Where Temple's bound loses for ¹A₁, ³B₂ and ³A₁ in two electrons on charges 1, 1 and 1/2 (equilateral triangle, R = 3 bohr)

Two electrons move in the continuum around fixed point charges: X(1), X(2) and X(3) form an equilateral triangle of side R, where R = 3. In atomic units Ĥ = h₁ + h₂ + 1/r₁₂, with h = −∇²/2 − 1/r_X(1) − 1/r_X(2) − (1/2)/r_X(3). Energies omit the Coulomb energy among the centres, 2·(1/2)/3 + 1/3 ≈ 0.667. The point group is C2v, with X(1) at (0, 1.50, −0.52), X(2) at (0, −1.50, −0.52) and X(3) at (0, 0, 2.08). In each of the sectors ¹A₁ (totally symmetric), ³B₂ (transforming like y) and ³A₁, the levels are E₀ ≤ E₁ ≤ …, with each multiplet counted once. How is a trial function's residual spread over kinetic energy, and what does weighting it gain?

Bounds are rounded outwards (lower ones and ρ down, upper ones up), and gaps and percentages come from the printed numbers. Gaps, w and w·m are rounded up, and shares of ‖r‖² down.

Certified lower bounds on the levels of h include −1.0956 (1a₁), −0.8624 (1b₂), −0.6380 (2a₁), −0.4324 (3a₁), −0.3915 (4a₁) and −0.3706 (2b₂). Their sums bound the levels of Ĥ, as the repulsion is positive. Bazley's projection, 1/r₁₂ ≥ (Q r₁₂ Q)⁻¹ with Q spanned by the pairs of 37 orbitals, restores part of it:

sector | some low configurations without repulsion | Bazley's E₀ ≥ | Bazley's E₁ ≥
¹A₁ | (1a₁)² −2.1912, 1a₁ 2a₁ −1.7336, (1b₂)² −1.7248 | −1.7590 | −1.4041
³B₂ | 1a₁ 1b₂ −1.9580, 1b₂ 2a₁ −1.5004, 1a₁ 2b₂ −1.4662 | −1.6449 | −1.2619
³A₁ | 1a₁ 2a₁ −1.7336, 1a₁ 3a₁ −1.5280, 1a₁ 4a₁ −1.4871 | −1.4420 | −1.3083

For a normalized ψ of K symmetrized correlated Gaussians, λ = ⟨Ĥ⟩ is an upper bound and r = (Ĥ − λ)ψ is the residual. If λ < ρ ≤ E₁, then (Ĥ − E₀)(Ĥ − ρ) ≥ 0, which gives Temple's E₀ ≥ λ − ‖r‖²/(ρ − λ). Even with half its kinetic energy, h is certified to stay above −1.62. So with T the electrons' kinetic energy and any s > 0, Ĥ + c ≥ (T + s)/2 for c = 3.24 + s/2. Dividing the product by Ĥ + c discounts the residual's short wavelengths, and gives the weighted bound E₀ ≥ λ − μ(ρ + c)/(ρ − λ) for a certified μ ≥ 2⟨r|(T + s)⁻¹|r⟩. Both norms are rounded up far enough to cover the rounding of λ.

Both norms come from m(t) = ⟨r|exp(−tT)|r⟩, in which kinetic energies above about 1/t are damped: ‖r‖² = m(0), and μ must be at least 2∫exp(−st)m(t)dt over t > 0. That integrand is convex, so trapezoids overestimate it, and any μ ≥ Σ w·m will do. The weight w is exp(−st) times the lengths of the intervals beside t, with 2/s for the unbounded one. Each sector's first table has m for several bases, and that sum for the largest, all rounded up. Its second compares some smaller bases' gaps with their error, estimated by the height δ of their λ above the best one.

¹A₁ has ρ = −1.405, s = 1 and c = 3.74:

t | m, K = 16 | m, K = 64 | m, K = 256 | w | w·m
0 | 0.150 | 0.0260 | 0.00423 | 2.00×10⁻⁵ | 8.46×10⁻⁸
2×10⁻⁵ | not computed | not computed | 0.000108 | 0.000100 | 1.08×10⁻⁸
0.0001 | not computed | 0.00381 | 3.28×10⁻⁵ | 0.000480 | 1.58×10⁻⁸
0.0005 | 0.0662 | 0.00146 | 1.23×10⁻⁵ | 0.00190 | 2.34×10⁻⁸
0.002 | 0.0295 | 0.000532 | 5.49×10⁻⁶ | 0.00949 | 5.22×10⁻⁸
0.01 | 0.00915 | 0.000153 | 2.08×10⁻⁶ | 0.0476 | 9.91×10⁻⁸
0.05 | 0.00248 | 4.35×10⁻⁵ | 6.92×10⁻⁷ | 0.181 | 1.26×10⁻⁷
0.2 | 0.000564 | 1.26×10⁻⁵ | 1.84×10⁻⁷ | 0.778 | 1.44×10⁻⁷
1 | 6.43×10⁻⁵ | 1.41×10⁻⁶ | 1.89×10⁻⁸ | 1.04 | 1.97×10⁻⁸

The sum is at most 5.76×10⁻⁷. With μ = 5.76×10⁻⁷ and λ = −1.74864203 the gap is 5.76×10⁻⁷·2.335/0.34364203 ≤ 0.00000392, against Temple's 0.00423/0.34364203 ≤ 0.0124. So E₀ ∈ [−1.74864595, −1.74864203].

K | λ | δ | ‖r‖² | μ | Temple gap/δ | weighted gap/δ
2 | −1.713 | 0.0356 | 0.528 | 0.0650 | 48 | 14
4 | −1.731 | 0.0176 | 0.388 | 0.0353 | 68 | 14
8 | −1.7450 | 0.00364 | 0.243 | 0.00762 | 196 | 14
32 | −1.74851 | 0.000132 | 0.0603 | 0.000307 | 1330 | 16
64 | −1.748626 | 1.60×10⁻⁵ | 0.0260 | 3.87×10⁻⁵ | 4729 | 16

³B₂ has ρ = −1.262, s = 1 and c = 3.74:

t | m, K = 16 | m, K = 64 | m, K = 256 | w | w·m
0 | 0.116 | 0.0245 | 0.00422 | 5.00×10⁻⁶ | 2.11×10⁻⁸
5×10⁻⁶ | not computed | not computed | 0.000238 | 2.00×10⁻⁵ | 4.76×10⁻⁹
2×10⁻⁵ | not computed | not computed | 8.76×10⁻⁵ | 9.50×10⁻⁵ | 8.33×10⁻⁹
0.0001 | not computed | 0.00180 | 2.69×10⁻⁵ | 0.000480 | 1.30×10⁻⁸
0.0005 | 0.0301 | 0.000646 | 9.54×10⁻⁶ | 0.00190 | 1.82×10⁻⁸
0.002 | 0.0115 | 0.000249 | 3.69×10⁻⁶ | 0.00949 | 3.51×10⁻⁸
0.01 | 0.00504 | 8.08×10⁻⁵ | 1.28×10⁻⁶ | 0.0476 | 6.10×10⁻⁸
0.05 | 0.00163 | 2.70×10⁻⁵ | 4.13×10⁻⁷ | 0.181 | 7.48×10⁻⁸
0.2 | 0.000411 | 7.24×10⁻⁶ | 1.06×10⁻⁷ | 0.778 | 8.25×10⁻⁸
1 | 4.41×10⁻⁵ | 7.44×10⁻⁷ | 8.92×10⁻⁹ | 1.04 | 9.28×10⁻⁹

The sum is at most 3.29×10⁻⁷. With μ = 3.29×10⁻⁷ and λ = −1.64011883 the gap is 3.29×10⁻⁷·2.478/0.37811883 ≤ 0.00000216, against Temple's 0.00422/0.37811883 ≤ 0.0112. So E₀ ∈ [−1.64012099, −1.64011883].

K | λ | δ | ‖r‖² | μ | Temple gap/δ | weighted gap/δ
1 | −1.535 | 0.105 | 0.693 | 0.163 | 24 | 14
2 | −1.612 | 0.0281 | 0.584 | 0.0497 | 59 | 13
4 | −1.630 | 0.0101 | 0.360 | 0.0164 | 97 | 11
8 | −1.6374 | 0.00272 | 0.216 | 0.00538 | 212 | 13
16 | −1.63958 | 0.000539 | 0.116 | 0.00113 | 570 | 14

³A₁ has ρ = −1.309, s = 1 and c = 3.74:

t | m, K = 16 | m, K = 64 | m, K = 256 | w | w·m
0 | 0.107 | 0.0228 | 0.00460 | 2.00×10⁻⁵ | 9.20×10⁻⁸
2×10⁻⁵ | not computed | not computed | 0.000416 | 0.000100 | 4.16×10⁻⁸
0.0001 | not computed | not computed | 0.000137 | 0.000480 | 6.58×10⁻⁸
0.0005 | not computed | 0.00279 | 4.76×10⁻⁵ | 0.00190 | 9.05×10⁻⁸
0.002 | 0.0314 | 0.00112 | 2.13×10⁻⁵ | 0.00949 | 2.03×10⁻⁷
0.01 | 0.0121 | 0.000377 | 8.80×10⁻⁶ | 0.0476 | 4.19×10⁻⁷
0.05 | 0.00408 | 0.000127 | 3.13×10⁻⁶ | 0.181 | 5.67×10⁻⁷
0.2 | 0.00146 | 3.96×10⁻⁵ | 8.88×10⁻⁷ | 0.778 | 6.91×10⁻⁷
1 | 0.000212 | 4.14×10⁻⁶ | 9.34×10⁻⁸ | 1.04 | 9.72×10⁻⁸

The sum is at most 2.27×10⁻⁶. With μ = 2.27×10⁻⁶ and λ = −1.4363094 the gap is 2.27×10⁻⁶·2.431/0.1273094 ≤ 0.0000434, against Temple's 0.00460/0.1273094 ≤ 0.0362. So E₀ ∈ [−1.4363528, −1.4363094].

K | λ | δ | ‖r‖² | μ | Temple gap/δ | weighted gap/δ
1 | −1.335 | 0.101 | 0.349 | 0.124 | 133 | 115
2 | −1.388 | 0.0483 | 0.330 | 0.0554 | 86 | 35
4 | −1.413 | 0.0233 | 0.297 | 0.0355 | 123 | 36
16 | −1.4345 | 0.00181 | 0.107 | 0.00319 | 471 | 34

At most 2.72 m(t) of ‖r‖² can lie at kinetic energies T < 1/t, so the rest lies higher. That share is shown for the largest basis, using a lower bound on its ‖r‖². The table also gives the factors by which the error and the two norms fall as K grows, and the enclosure's width relative to the ionization energy (the ion's ground energy, from a separate trial function, less this level's upper bound: −1.095 + 1.748 = 0.653 for ¹A₁, −1.095 + 1.640 = 0.545 for ³B₂, −1.095 + 1.436 = 0.341 for ³A₁).

sector | share of ‖r‖² | K | δ falls by | μ by | ‖r‖² by | width | seconds for the largest basis
¹A₁ | 1 − 2.72·0.000108/0.00422 ≥ 93% at T > 50000 | 8 → 64 | 228 | 197 | 9.3 | 0.00060% | 72
³B₂ | 1 − 2.72·0.000238/0.00421 ≥ 84% at T > 200000 | 4 → 16 | 19 | 15 | 3.1 | 0.00040% | 78
³A₁ | 1 − 2.72·0.000416/0.00459 ≥ 75% at T > 50000 | 2 → 16 | 27 | 17 | 3.1 | 0.013% | 78